Squares of differential operators for a quartic dispersion

(a) On the line, with p = −i d/dx, let H = p⁴ + 2p² + (1/2)x⁴ + (1/2)x². Enclose E₀, the infimum of ⟨H⟩.
(b) As in (a), with H = p⁴ + 2p² + 3x⁴ + (1/2)x².
(c) As in (a), with H = p⁴ + 2p² + 6x⁴ + (1/2)x².

Bounds are rounded outwards (lower ones down, upper ones up). Gaps and percentages come from the rounded numbers as printed.

(a) H is real, so take ψ real. Products are reduced by parts: ∫fψψ′ = −½∫f′ψ², ∫fψ′ψ″ = −½∫f′ψ′² and ∫fψψ″ = ∫(½f″ψ² − fψ′²).

The squares
  ‖ψ″ + (1/4)ψ‖² = ⟨p⁴ − (1/2)p² + 1/16⟩
  (1/2)‖x²ψ − (3/4)ψ‖² = ⟨(1/2)x⁴ − (3/4)x² + 9/32⟩
  (5/2)‖ψ′ + (7/10)xψ‖² = ⟨(5/2)p² + (49/40)x² − 7/4⟩
  (1/40)‖xψ‖² = ⟨(1/40)x²⟩
add up to ⟨H − 45/32⟩, so E₀ ≥ 45/32 > 1.406.

Mixing xψ′ into the squares does better:
  ‖ψ″ + (7/10)x²ψ + (7/6)xψ′ + (1/2)ψ‖² = ⟨p⁴ − (7/180)px²p − (13/6)p² + (49/100)x⁴ − (7/4)x² + 16/15⟩
  (1/100)‖x²ψ + (5/3)xψ′ − (5/3)ψ‖² = ⟨(1/36)px²p + (1/100)x⁴ − (1/12)x² + 1/18⟩
  (1/90)‖xψ′ + ψ‖² = ⟨(1/90)px²p⟩
  (25/6)‖ψ′ + (93/125)xψ‖² = ⟨(25/6)p² + (2883/1250)x² − 31/10⟩
  (101/3750)‖xψ‖² = ⟨(101/3750)x²⟩
These add up to ⟨H − 89/45⟩, so E₀ ≥ 89/45 > 1.977.

The state e^(−3x²/8) has ⟨p⁴⟩ = 27/64, ⟨p²⟩ = 3/8, ⟨x⁴⟩ = 4/3 and ⟨x²⟩ = 2/3, so E₀ ≤ 27/64 + 3/4 + 2/3 + 1/3 = 139/64 < 2.172.

The state (1 + x²/6)e^(−x²/2) has ⟨p⁴⟩ = 91/228, ⟨p²⟩ = 127/342, ⟨x⁴⟩ = 299/228 and ⟨x²⟩ = 77/114, so E₀ ≤ 91/228 + 127/171 + 299/456 + 77/228 = 2921/1368 < 2.136.

So 1.977 ≤ E₀ ≤ 2.136, a gap of 7.5% of the height above the least value of H's Weyl symbol (2.11). Numerically (uncertified) E₀ ≈ 2.1093. On the same scale the lower bounds 1.406 and 1.977 miss it by 33% and 6.3%, and the upper bounds 2.172 and 2.136 by 3.0% and 1.3%.

(b) The squares
  ‖ψ″ + (1/2)ψ‖² = ⟨p⁴ − p² + 1/4⟩
  3‖x²ψ − (5/12)ψ‖² = ⟨3x⁴ − (5/2)x² + 25/48⟩
  3‖ψ′ + xψ‖² = ⟨3p² + 3x² − 3⟩
add up to ⟨H − 107/48⟩, so E₀ ≥ 107/48 > 2.22.

Mixing xψ′ into the squares does better:
  ‖ψ″ + (43/25)x²ψ + (46/25)xψ′ + (4/5)ψ‖² = ⟨p⁴ − (34/625)px²p − (86/25)p² + (1849/625)x⁴ − (4214/625)x² + 326/125⟩
  (26/625)‖x²ψ + (11/13)xψ′ − (35/26)ψ‖² = ⟨(242/8125)px²p + (26/625)x⁴ − (136/625)x² + 399/3250⟩
  (8/325)‖xψ′ + (5/8)ψ‖² = ⟨(8/325)px²p − 3/520⟩
  (136/25)‖ψ′ + (159/136)xψ‖² = ⟨(136/25)p² + (25281/3400)x² − 159/25⟩
  (83/3400)‖xψ‖² = ⟨(83/3400)x²⟩
These add up to ⟨H − 727/200⟩, so E₀ ≥ 727/200 > 3.63.

The state e^(−2x²/3) has ⟨p⁴⟩ = 4/3, ⟨p²⟩ = 2/3, ⟨x⁴⟩ = 27/64 and ⟨x²⟩ = 3/8, so E₀ ≤ 4/3 + 4/3 + 81/64 + 3/16 = 791/192 < 4.12.

The state (1 + x²/3)e^(−5x²/6) has ⟨p⁴⟩ = 1475/1476, ⟨p²⟩ = 145/246, ⟨x⁴⟩ = 423/820 and ⟨x²⟩ = 35/82, so E₀ ≤ 1475/1476 + 145/123 + 1269/820 + 35/164 = 29071/7380 < 3.94.

So 3.63 ≤ E₀ ≤ 3.94, a gap of 8.0% of the height above the least value of H's Weyl symbol (3.89). Numerically (uncertified) E₀ ≈ 3.886. On the same scale the lower bounds 2.22 and 3.63 miss it by 43% and 6.6%, and the upper bounds 4.12 and 3.94 by 6.0% and 1.4%.

(c) The squares
  ‖ψ″ + (1/2)ψ‖² = ⟨p⁴ − p² + 1/4⟩
  6‖x²ψ − (5/12)ψ‖² = ⟨6x⁴ − 5x² + 25/24⟩
  3‖ψ′ + (4/3)xψ‖² = ⟨3p² + (16/3)x² − 4⟩
  (1/6)‖xψ‖² = ⟨(1/6)x²⟩
add up to ⟨H − 65/24⟩, so E₀ ≥ 65/24 > 2.70.

Mixing xψ′ into the squares does better:
  ‖ψ″ + (39/16)x²ψ + (35/16)xψ′ + (15/16)ψ‖² = ⟨p⁴ − (23/256)px²p − (65/16)p² + (1521/256)x⁴ − (2925/256)x² + 237/64⟩
  (15/256)‖x²ψ + (11/15)xψ′ − (3/5)ψ‖² = ⟨(121/3840)px²p + (15/256)x⁴ − (51/256)x² + 3/64⟩
  (7/120)‖xψ′ + (9/14)ψ‖² = ⟨(7/120)px²p − 3/224⟩
  (97/16)‖ψ′ + (137/97)xψ‖² = ⟨(97/16)p² + (18769/1552)x² − 137/16⟩
  (49/1552)‖xψ‖² = ⟨(49/1552)x²⟩
These add up to ⟨H − 1081/224⟩, so E₀ ≥ 1081/224 > 4.82.

The state e^(−3x²/4) has ⟨p⁴⟩ = 27/16, ⟨p²⟩ = 3/4, ⟨x⁴⟩ = 1/3 and ⟨x²⟩ = 1/3, so E₀ ≤ 27/16 + 3/2 + 2 + 1/6 = 257/48 < 5.36.

The state (1 + x²/2)e^(−x²) has ⟨p⁴⟩ = 105/83, ⟨p²⟩ = 55/83, ⟨x⁴⟩ = 537/1328 and ⟨x²⟩ = 127/332, so E₀ ≤ 105/83 + 110/83 + 1611/664 + 127/664 = 1729/332 < 5.21.

So 4.82 ≤ E₀ ≤ 5.21, a gap of 7.6% of the height above the least value of H's Weyl symbol (5.10). Numerically (uncertified) E₀ ≈ 5.102. On the same scale the lower bounds 2.70 and 4.82 miss it by 47% and 5.5%, and the upper bounds 5.36 and 5.21 by 5.1% and 2.1%.